Closed-walk bounds for the Γ-matrix Kitaev model on a bond-depleted body-centred cubic lattice, K = (2, 1, 3)

Spins 3/2, each with five anticommuting Hermitian matrices Γ that square to 1, sit on an infinite body-centred cubic lattice with 3/8 of its bonds removed. Its 3D cell has four sites (A1 to A4), and A2(1,1,0) is A2 shifted by (1,1,0) cells. Each cell's ten bonds form three symmetry classes:
class 1, K₁ = 2: A1–A2, A1–A2(1,1,0), A3–A4, A3–A4(1,1,0) (making chains)
class 2, K₂ = 1: A1–A3, A1–A3(1,−1,0), A2–A4(0,0,1), A2–A4(1,−1,1) (making chains)
class 3, K₃ = 3: A1–A2(0,1,0), A3–A4(0,1,0) (making dimers)
A site uses a different Γ for each of its bonds in H = Σ K ΓᵢΓⱼ. Bound the ground-state energy per site, e, without assuming a flux sector.

Bounds are rounded outwards (lower ones down, upper ones up), and any percentage after “over” down. Gaps come from the printed bounds.

Kitaev's mapping turns H into free Majorana fermions with conserved bond signs uᵢⱼ = −uⱼᵢ = ±1. For the best signs, e = −⟨|ε|⟩/2, averaged over the eigenvalues ε of Mᵢⱼ = iKuᵢⱼ. Row sums show |ε| ≤ 9. The moments μₙ = ⟨εⁿ⟩ count closed walks, and odd loops cancel against their reverses. Let w₁, w₂, w₃, w₄, w₅, w₆, w₇ be the mean product of iu around these loops, from −1 (π flux) to 1:
w₁: A1–A3–A4(0,1,0)–A3(0,1,0)–A1(0,1,0)–A2(0,1,0), eight hexagons a cell
w₂: A1–A2(0,1,0)–A1(0,1,0)–A2(1,2,0)–A1(1,1,0)–A2(1,1,0), two hexagons a cell
w₃: A1–A3–A4–A3(0,−1,0)–A4(1,0,0)–A3(1,−1,0), eight hexagons a cell
w₄: A1–A3–A4(1,1,0)–A3(1,0,0)–A1(0,1,0)–A2(0,1,0), four hexagons a cell
w₅: A1–A2–A4(0,0,1)–A3(0,0,1)–A4(1,1,1)–A2(1,1,0), four hexagons a cell
w₆: A1–A3–A4(0,1,0)–A2(0,1,−1)–A4(1,0,0)–A3(1,−1,0), two hexagons a cell
w₇: A1–A3–A4–A2(0,0,−1)–A4(1,−1,0)–A3(1,−1,0), four hexagons a cell
With ΣK² = 19 at A1,
  μ₂ = 19
  μ₄ = 607
  μ₆ = 22903 + 864w₁ + 864w₂ + 864w₃ + 432w₄ + 192w₅ + 54w₆ + 48w₇
  μ₈ = 940735 + 99072w₁ + 92160w₂ + 99072w₃ + 49536w₄ + 24576w₅ + 6624w₆ + 6528w₇ + 35328v
where −1 ≤ v ≤ 1 averages the 108 further loops a cell that 8 steps can trace.

Cauchy–Schwarz gives e ≥ −√μ₂/2 ≥ −2.1795. An even polynomial that touches t = |ε| from above at 3 and 7 uses more:
  53361 + 9223t² − 137t⁴ + t⁶ − 42000t = (t − 3)²(t − 7)²(121 + 20t + t²) ≥ 0.
Averaging gives 42000⟨|ε|⟩ ≤ 168342 + 864w₁ + 864w₂ + 864w₃ + 432w₄ + 192w₅ + 54w₆ + 48w₇, which is at most 171660, at w₁ = 1, w₂ = 1, w₃ = 1, w₄ = 1, w₅ = 1, w₆ = 1 and w₇ = 1. So e ≥ −2861/1400 > −2.0436.

For a trial sector, take u = 1 along each bond as listed, but −1 on A3–A4, A3–A4(1,1,0) and A1–A2(0,1,0), repeated in every cell. Then w₁ = 1, w₂ = 1, w₃ = 1, w₄ = 1, w₅ = 1, w₆ = 1 and w₇ = 1, and this sector has μ₄ = 607 and μ₆ = 26221. Hölder's inequality gives e ≤ −√(μ₂³/μ₄)/2 ≤ −1.6807, and polynomials under |ε| of degree 8 and 32 give −1.8928 and −1.9931. An uncertified band sum is −1.9981.

Any even polynomial above |ε| on [0, 9] bounds e from below once every loop is given its worst flux. A linear program picks one of each degree, and Sturm's theorem checks it. The last two columns describe the uncertified optimum, and like the gap they use the loop relations.
degree | loop types | e ≥ | with loop relations | relative gap to −1.9931 | touches at t | w₁, w₂, w₃, w₄
2 | 0 | −2.1795 | −2.1795 | 9.4% | 4.4 | –
4 | 0 | −2.0927 | −2.0927 | 5.0% | 3.9, 9.0 | –
6 | 7 | −2.0416 | −2.0416 | 2.4% | 3.3, 7.0 | 1, 1, 1, 1
8 | 22 | −2.0374 | −2.0269 | 1.7% | 3.0, 6.2, 9.0 | 1, 1, 1, 1
10 | 212 | −2.0365 | −2.0156 | 1.1% | 2.6, 5.3, 8.0 | 1, 1, 1, 1
The 5684 loop relations at degree 10 are among the linear inequalities that follow when two loops' signs fix that of a third.

The best lower bound is the table's entry for degree 10 with loop relations, from a separate polynomial that isn't printed. So −2.0156 ≤ e ≤ −1.9931. At degree 10 with the loop relations, w₁ ≤ −0.32 would force e ≥ −1.9930, so over 34% of those hexagons have zero flux; and w₂ ≤ −0.05 would force e ≥ −1.9929, so over 47% of those hexagons have zero flux; and w₃ ≤ −0.26 would force e ≥ −1.9929, so over 37% of those hexagons have zero flux. The 0.0225 between the bounds is too wide for this energy argument to fix the sign of w₁, w₂ or w₃. Only w₁, w₂ and w₃ were tested in this way.